An exciton in an anisotropic sheet

The reduced masses along x and y are 1 and 5. In effective atomic units H = ½p_x² + 0.1p_y² − 1/r. Enclose E, the second level with odd parity under x → −x and odd parity under y → −y, in the 2D continuum.

Bounds are rounded outwards (lower ones down, upper ones up). Gaps and percentages come from the printed numbers.

Lowering every inverse mass to 0.2 leaves a Coulomb level with n = 7/2, so E ≥ −1/(2·0.2·3.5²) ≥ −0.20409.

To prove E ≥ ε, show that H − ε has at most one negative eigenvalue. For a share t of the kinetic energy, write H − ε = [t(p² + λ²)/2 − 1/r] + W. The bracket is diagonal in the Sturmians, which are Coulomb functions with the common exponent λ and ⟨1/r⟩ = 1. Its entries are tλn − 1, with n = radial nodes + |m| + ½, so only the first few are negative. W is a sum of squares ‖Xψ‖². Projecting each Xψ on a few Sturmians can only lower it, and leaves a finite matrix (Bazley–Fox).

Take t = 0.2, λ = 0.99 and ε = −0.09802, so that W = 0.4p_x² + 0.00001. Drop the last term, which is positive. Let c₁ to c₉ be ψ's coefficients on (n, abs(m)) = (5/2, 2), (7/2, 2), (9/2, 2), (9/2, 4), (11/2, 2), (11/2, 4), (13/2, 2), (13/2, 4), (13/2, 6). The bracket is nonnegative on all others, and on these it gives
  −0.505c₁² − 0.307c₂² − 0.109c₃² − 0.109c₄² + 0.089c₅² + 0.089c₆² + 0.287c₇² + 0.287c₈² + 0.287c₉².
Projected on n ≤ 11/2, the term in p_x² adds
  0.4921(c₁ + 0.4311c₂ − 0.04174c₃ − 0.6627c₄ − 0.07794c₅ − 0.2700c₆ − 0.04008c₇ − 0.1098c₈)²
  + 0.5727(c₂ + (20√3/69)c₃ + (5√21/483)c₄ − (11√7/161)c₅ − 0.6262c₆ − (4√14/161)c₇ − 0.2546c₈)²
  + 0.6026(c₃ + (√7/28)c₄ + (3√21/35)c₅ + (3√7/140)c₆ − (√42/35)c₇ − (3√35/35)c₈)²
  + 0.6278(c₄ + (11/93)c₆ − (4√5/93)c₈ − (4√330/93)c₉)²
  + 0.4752(c₅ + (√3/12)c₆ + (√2/2)c₇ + (√15/12)c₈)²
  + 0.2635(c₆ + (√5/5)c₈ + 0.2202c₉)²
  + 0.1980(c₇)²
  + 0.1980(c₈)²
  + 0.1980(c₉)².
The sum has the diagonal −0.0129, 0.357, 0.639, 0.742, 0.679, 0.634, 0.749, 0.791, 0.881. Eliminating c₉ down to c₁ gives the pivots 0.881, 0.785, 0.707, 0.570, 0.528, 0.426, 0.324, −0.024, 0.249. With only one negative pivot, E ≥ −0.09802.

Now every square is projected on n ≤ N + 1 and abs(m) ≤ max abs(m) + 1. The upper bound is Rayleigh–Ritz's on n ≤ N, with its own λ, and both are checked in interval arithmetic.
N | max abs(m) | functions | λ | t | lower | upper | gap/binding | seconds, given λ
7/2 | 3 | 2 | 1 | 0.2 | −0.103 | −0.067 | 0.41 | 0.06
9/2 | 4 | 4 | 0.95 | 0.19 | −0.0973 | −0.072 | 0.29 | 0.06
13/2 | 6 | 9 | 0.95 | 0.19 | −0.0897 | −0.0837 | 0.069 | 0.06
17/2 | 8 | 16 | 0.95 | 0.19 | −0.08785 | −0.08659 | 0.014 | 0.06
23/2 | 11 | 30 | 1.2 | 0.12 | −0.087369 | −0.087234 | 0.0015 | 0.07
31/2 | 12 | 54 | 1.2 | 0.12 | −0.0873175 | −0.0873033 | 1.6e-4 | 0.07
43/2 | 14 | 98 | 1.5 | 0.077 | −0.08731209 | −0.0873103 | 2.1e-5 | 0.09
59/2 | 17 | 168 | 1.5 | 0.077 | −0.08731143 | −0.08731119 | 2.7e-6 | 0.1
83/2 | 21 | 310 | 2 | 0.043 | −0.0873113338 | −0.0873113293 | 5.2e-8 | 0.3
The binding energy obeys 0.0873113293 ≤ −E ≤ 0.0873113338, and relative gaps use its lower end. The earlier lower bounds fall short of the best upper one by 134% (heaviest mass) and 12% (the worked projection).

At N = 43/2 and ε = −0.08731209, W = 0.4615p_x² + 0.0615p_y² + 0.00068709. Without the term in p_x², the bound is −0.33; without p_y², the bound is −0.129.

Keeping only the lowest angular momenta, at N = 43/2 and the same λ, with t searched afresh:
max abs(m) | its weight in ψ at N = 83/2 (uncertified) | lower | upper
2 | 0.8270 | −0.116 | −0.068
4 | 0.1373 | −0.0945 | −0.0817
6 | 0.0292 | −0.0888 | −0.0860
8 | 0.0054 | −0.08755 | −0.08705
10 | 8.8e-4 | −0.087346 | −0.087268

The best Ritz function's moments (uncertified) are ⟨1/r⟩ ≈ 0.175, ⟨x²⟩ ≈ 39.9, ⟨y²⟩ ≈ 25.2, ⟨p_x²⟩ ≈ 0.0985 and ⟨p_y²⟩ ≈ 0.380.

Other levels, bounded the same way:
sector | level | lower | upper | level − E ≥ | ≤
even in x, even in y | 1 | −4.2011 | −4.1981 | −4.1138 | −4.1107
even in x, odd in y | 1 | −0.683588 | −0.683586 | −0.596277 | −0.596274
odd in x, even in y | 1 | −0.308602 | −0.308592 | −0.221291 | −0.221280
odd in x, odd in y | 1 | −0.158548 | −0.158543 | −0.071237 | −0.071231

Varying the mass along y:
mass along y | binding at least | at most
1.5 | 0.049877 | 0.049878
3.5 | 0.074481 | 0.074484
5 | 0.087311 | 0.087312
7 | 0.100750 | 0.100754